Anticommutation bounds for the Kitaev–Γ model on a 10-site fragment of the honeycomb lattice

With Pauli matrices X, Y, Z on 10 sites, H is the sum of
−XᵢXⱼ − YᵢZⱼ − ZᵢYⱼ on i–j = 1–2, 3–5, 6–9
−YᵢYⱼ − XᵢZⱼ − ZᵢXⱼ on i–j = 2–4, 5–6, 7–8, 9–10
−ZᵢZⱼ − XᵢYⱼ − YᵢXⱼ on i–j = 1–3, 4–6, 5–8
Bound its lowest eigenvalue E₀.

Bounds, including those on the stars' eigenvalues, are rounded outwards (lower ones down, upper ones up). Percentages come from the printed bounds.

The 30 terms alone give E₀ ≥ −30×1 = −30. If strings P anticommute in pairs, (Σ cP)² = Σ c². Split H into such groups, and add up their minima:
  −X₁X₂ − Z₁Z₃ ≥ −√2
  −Y₁Z₂ − X₁Y₃ ≥ −√2
  −Z₁Y₂ − Z₂X₄ ≥ −√2
  −X₃X₅ − Z₅X₆ − Y₅X₈ ≥ −√3
  −Y₃Z₅ − Y₅Y₆ − X₅Y₈ ≥ −√3
  −Z₃Y₅ − Y₁X₃ ≥ −√2
  −X₆X₉ − X₅Z₆ − X₄Y₆ ≥ −√3
  −Y₆Z₉ − X₉Z₁₀ ≥ −√2
  −Z₆Y₉ − Z₉X₁₀ ≥ −√2
  −Y₂Y₄ − Z₄Z₆ ≥ −√2
  −X₂Z₄ − Y₄X₆ ≥ −√2
  −Y₇Y₈ ≥ −1
  −X₇Z₈ ≥ −1
  −Z₇X₈ − Z₅Z₈ ≥ −√2
  −Y₉Y₁₀ ≥ −1
So E₀ ≥ −9×√2 − 3×√3 − 3×1 ≥ −20.925.

Halving some terms between two groups does better:
  −X₁X₂ − Z₂X₄ ≥ −√2
  −Y₁Z₂ − X₁Y₃ ≥ −√2
  −0.5Z₁Y₂ − 0.5X₂Z₄ ≥ −√0.5
  −0.5Z₁Y₂ − 0.5Y₁X₃ ≥ −√0.5
  −X₃X₅ − Z₁Z₃ ≥ −√2
  −0.5Y₃Z₅ − 0.5X₅Z₆ − 0.5Y₅X₈ ≥ −√0.75
  −0.5Y₃Z₅ − 0.5Y₁X₃ ≥ −√0.5
  −Z₃Y₅ − Z₅X₆ − X₅Y₈ ≥ −√3
  −X₆X₉ − Y₅Y₆ − Z₄Z₆ ≥ −√3
  −0.5Y₆Z₉ − 0.5X₅Z₆ − 0.5Y₄X₆ ≥ −√0.75
  −0.5Y₆Z₉ − Y₉Y₁₀ ≥ −√1.25
  −0.5Z₆Y₉ − X₉Z₁₀ ≥ −√1.25
  −0.5Z₆Y₉ − Z₉X₁₀ ≥ −√1.25
  −Y₂Y₄ − X₄Y₆ ≥ −√2
  −0.5X₂Z₄ − 0.5Y₄X₆ ≥ −√0.5
  −Y₇Y₈ − 0.5Z₅Z₈ ≥ −√1.25
  −X₇Z₈ − 0.5Y₅X₈ ≥ −√1.25
  −Z₇X₈ − 0.5Z₅Z₈ ≥ −√1.25
So E₀ ≥ −4×√2 − 4×√0.5 − 2×√0.75 − 2×√3 − 6×√1.25 ≥ −20.390.

Or split H into stars, each with half of each of one site's bonds. Their lowest eigenvalues are at least −2.001 for {1,2,3,4,8,9}, −2.501 for {5,6} and −1.5 for {7,10}, so E₀ ≥ −20.008.

From above, take a stabilizer state with Y₂Y₄ = X₂Z₄ = Y₅Y₆ = X₅Z₆ = Y₇Y₈ = X₇Z₈ = Y₉Y₁₀ = X₉Z₁₀ = Z₁Z₃ = X₁Y₃ = +1. Then Z₂X₄ = Y₂Y₄·X₂Z₄ = +1, Z₅X₆ = Y₅Y₆·X₅Z₆ = +1, Z₇X₈ = Y₇Y₈·X₇Z₈ = +1, Z₉X₁₀ = Y₉Y₁₀·X₉Z₁₀ = +1 and Y₁X₃ = Z₁Z₃·X₁Y₃ = +1. The other 15 terms average 0, as each anticommutes with one of these (X₁X₂ with Y₂Y₄, Y₁Z₂ with Y₂Y₄, Z₁Y₂ with X₂Z₄, X₃X₅ with Y₅Y₆, Y₃Z₅ with Y₅Y₆, Z₃Y₅ with X₅Z₆, X₆X₉ with Y₅Y₆, Y₆Z₉ with X₅Z₆, …). So E₀ ≤ −15×1 = −15.

Diagonalization certifies −17.70809 ≤ E₀ ≤ −17.70808. Relative to that upper bound, the groups are 15% off, the stars 13% and the stabilizer state 15%. A moment bound minimizes ⟨H⟩ requiring only ⟨O†O⟩ ≥ 0, for O in the span of 1 and:
  the 30 single Paulis (405 moments after symmetry, 0.1 s): E₀ ≥ −29.277, 65% off
  the 30 terms, knowing only which anticommute (Lovász): E₀ ≥ −20.328, 15% off
  the terms, with their true products (363 moments): E₀ ≥ −19.428, 9.7% off
  + all strings on a site or bond (3078 moments, 8 s): E₀ ≥ −18.055, 2.0% off

Uncertified means of each type of term:
term | Lovász | last relaxation | a ground state
XX | 0.609 | 0.513 | 0.493
YZ | 0.609 | 0.513 | 0.493
ZY | 0.609 | 0.513 | 0.493
YY | 0.761 | 0.720 | 0.728
XZ | 0.761 | 0.720 | 0.728
ZX | 0.761 | 0.720 | 0.728
ZZ | 0.634 | 0.533 | 0.504
XY | 0.634 | 0.533 | 0.504
YX | 0.634 | 0.533 | 0.504